Consistent marginals for the spin-½ Heisenberg chain with a three-spin term

Each site n ∈ ℤ has a spin Sₙ of length ½ (ħ = 1), and

H = Σₙ [Sₙ·Sₙ₊₁ + 2 (SˣₙSᶻₙ₊₁Sˣₙ₊₂ + SʸₙSᶻₙ₊₁Sʸₙ₊₂)].

Bound the ground-state energy per site, e, by requiring a cluster's density matrix to look translation invariant.

Gaps and percentages come from the printed, rounded numbers, unless stated otherwise.

On S₁…S₄, sharing each term equally among its copies gives

K = (1/3) (S₁·S₂ + S₂·S₃ + S₃·S₄) + Sˣ₁Sᶻ₂Sˣ₃ + Sʸ₁Sᶻ₂Sʸ₃ + Sˣ₂Sᶻ₃Sˣ₄ + Sʸ₂Sᶻ₃Sʸ₄,

whose translates add up to H. The lowest sectors of K begin at −0.532 for total Sᶻ = −1 (4 states), −0.6016 for 0 (6) and −1/3 for 1 (4). The lowest is a root of 2304λ⁴ + 768λ³ − 864λ² − 208λ + 53. So e ≥ −0.6016 (bounds are verified and rounded outwards). Averaged over translations, the true state has the same reduced density matrix (marginal) on S₁S₂S₃ and S₂S₃S₄, and minimizing ⟨K⟩ under that condition raises the bound to −0.5525. To see what matters, each row below requires one more operator to have the same mean on all its copies in the cluster. Each was picked for its gain and simplicity, from up to 13 tried at that step.

operator | copies' means in the previous optimal density matrix | e ≥ | part of the full gain so far | lost if only this row is dropped (from unrounded values)
Sᶻₙ | 0.19, −0.19, −0.19, 0.19 | −0.5591 | 87% | 29%
Sₙ·Sₙ₊₁ | −0.25, −0.46, −0.25 | −0.5544 | 96% | 9%
SᶻₙSˣₙ₊₁Sˣₙ₊₂ + SᶻₙSʸₙ₊₁Sʸₙ₊₂ | 0.088, 0.094 | −0.5531 | 99% | 3%

The multipliers of these conditions add terms that cancel between translates. Rounded, they give the certificate

K′ = 0.22 S₁·S₂ + 0.32 S₂·S₃ + 0.46 S₃·S₄ + Sˣ₁Sᶻ₂Sˣ₃ + Sʸ₁Sᶻ₂Sʸ₃ + Sˣ₂Sᶻ₃Sˣ₄ + Sʸ₂Sᶻ₃Sʸ₄ − 0.1 Sᶻ₁ − 0.08 Sᶻ₂ + 0.06 Sᶻ₃ + 0.12 Sᶻ₄ − 0.32 (Sᶻ₁Sˣ₂Sˣ₃ + Sᶻ₁Sʸ₂Sʸ₃) + 0.32 (Sᶻ₂Sˣ₃Sˣ₄ + Sᶻ₂Sʸ₃Sʸ₄).

On ↑↓↓↓, ↓↑↓↓, ↓↓↑↓, ↓↓↓↑ the matrix is [[0.04, 0.11, −0.25, 0], [0.11, −0.1, 0.24, −0.25], [−0.25, 0.24, −0.08, 0.15], [0, −0.25, 0.15, 0.14]]. The lowest sectors of K′ begin at −0.5543 for total Sᶻ = −1, −0.553 for 0 and −0.539 for 1. So e ≥ −0.5543. The last row's −0.5531 uses the multipliers before rounding, and the full −0.5525 uses all the conditions, in separate certificates.

On S₁…S₆, equal shares give −0.5485, and equal marginals on S₁…S₅ and S₂…S₆ give −0.5206.

operator | copies' means in the previous optimal density matrix | e ≥ | part of the full gain so far | lost if only this row is dropped (from unrounded values)
SˣₙSˣₙ₊₁ + SʸₙSʸₙ₊₁ | −0.34, −0.32, −0.19, −0.32, −0.34 | −0.5305 | 65% | 14%
SˣₙSᶻₙ₊₁Sˣₙ₊₂ + SʸₙSᶻₙ₊₁Sʸₙ₊₂ | −0.086, −0.058, −0.058, −0.086 | −0.5281 | 73% | 13%
Sᶻₙ | −0.058, −0.114, −0.137, −0.137, −0.114, −0.058 | −0.5237 | 89% | 18%
SᶻₙSᶻₙ₊₁Sᶻₙ₊₂Sᶻₙ₊₃ | 0.0001, 0.004, 0.0001 | −0.5230 | 91% | 2%

Rounded, the multipliers of these conditions give

K″ = 0.2 S₁·S₂ + 0.2 S₂·S₃ + 0.2 S₃·S₄ + 0.2 S₄·S₅ + 0.2 S₅·S₆ + 0.275 (Sˣ₁Sᶻ₂Sˣ₃ + Sʸ₁Sᶻ₂Sʸ₃) + 0.725 (Sˣ₂Sᶻ₃Sˣ₄ + Sʸ₂Sᶻ₃Sʸ₄) + 0.725 (Sˣ₃Sᶻ₄Sˣ₅ + Sʸ₃Sᶻ₄Sʸ₅) + 0.275 (Sˣ₄Sᶻ₅Sˣ₆ + Sʸ₄Sᶻ₅Sʸ₆) − 0.065 (Sˣ₁Sˣ₂ + Sʸ₁Sʸ₂) + 0.05 (Sˣ₂Sˣ₃ + Sʸ₂Sʸ₃) + 0.03 (Sˣ₃Sˣ₄ + Sʸ₃Sʸ₄) + 0.05 (Sˣ₄Sˣ₅ + Sʸ₄Sʸ₅) − 0.065 (Sˣ₅Sˣ₆ + Sʸ₅Sʸ₆) + 0.055 Sᶻ₁ + 0.025 Sᶻ₂ − 0.08 Sᶻ₃ − 0.08 Sᶻ₄ + 0.025 Sᶻ₅ + 0.055 Sᶻ₆ − 0.21 Sᶻ₁Sᶻ₂Sᶻ₃Sᶻ₄ + 0.42 Sᶻ₂Sᶻ₃Sᶻ₄Sᶻ₅ − 0.21 Sᶻ₃Sᶻ₄Sᶻ₅Sᶻ₆.

The lowest sectors of K″ begin at −0.5228 for total Sᶻ = −1, −0.5234 for 0 and −0.426 for 1. So e ≥ −0.5234. The last row's −0.5230 uses the multipliers before rounding, and the full −0.5206 uses all the conditions, in separate certificates.

Matrix-product states of bond dimension χ give e ≤ −0.475 (χ = 2), −0.487 (χ = 4), −0.489 (χ = 8) and −0.490 (χ = 16 to 32). The best product state found has −0.284, so the correlation energy is about 0.206. The table's three lower bounds impose no condition, equal means for the terms of H, and equal marginals. The gap from the third to −0.490 is given relative to the correlation energy.

cluster | states | no condition | terms of H | marginals | gap | time
S₁S₂S₃ | 8 | −0.75 | −0.75 | −0.75 | 126% | 0.03 s
S₁…S₄ | 16 | −0.6016 | −0.6016 | −0.5525 | 30% | 0.3 s
S₁…S₅ | 32 | −0.589 | −0.555 | −0.55001 | 29% | 0.05 s
S₁…S₆ | 64 | −0.5485 | −0.527 | −0.5206 | 15% | 0.07 s
S₁…S₇ | 128 | −0.5481 | −0.521 | −0.514 | 12% | 0.2 s
S₁…S₈ | 256 | −0.540 | −0.513 | −0.511 | 10% | 2 s

Hence −0.511 ≤ e ≤ −0.490. The lower bound comes from the marginals on S₁…S₈, by a separate certificate that is not printed. On S₁…S₈, operators outside H close 9% of the gap left at −0.513.

uncertified mean | optimum on 4 spins | on 8 | trial state
Sₙ·Sₙ₊₁ | −0.405 | −0.388 | −0.399
SˣₙSᶻₙ₊₁Sˣₙ₊₂ + SʸₙSᶻₙ₊₁Sʸₙ₊₂ | −0.074 | −0.061 | −0.046
Sᶻₙ | −0.126 | −0.125 | −0.100
SᶻₙSˣₙ₊₁Sˣₙ₊₂ + SᶻₙSʸₙ₊₁Sʸₙ₊₂ | 0.094 | 0.082 | 0.065

The optimum has entropy 1.00 bits on S₁…S₄ but 1.24 on S₁S₂S₃, a drop that no translation-invariant state can have. On S₁…S₈ the drop is 0.95 bits.

With coefficient g on O = SˣₙSᶻₙ₊₁Sˣₙ₊₂ + SʸₙSᶻₙ₊₁Sʸₙ₊₂, equal marginals within S₁…S₇ and freshly optimized trial states with χ ≤ 16 give:

g | e ≥ | e ≤ | product state | gap | ⟨O⟩ at the optimum | in the trial state
0.5 | −0.458 | −0.445 | −0.252 | 6.7% | −0.016 | −0.011
1 | −0.474 | −0.454 | −0.259 | 10% | −0.037 | −0.024
2 | −0.514 | −0.490 | −0.284 | 12% | −0.049 | −0.046
3 | −0.612 | −0.559 | −0.320 | 22% | −0.154 | −0.118
4 | −0.770 | −0.689 | −0.363 | 25% | −0.160 | −0.140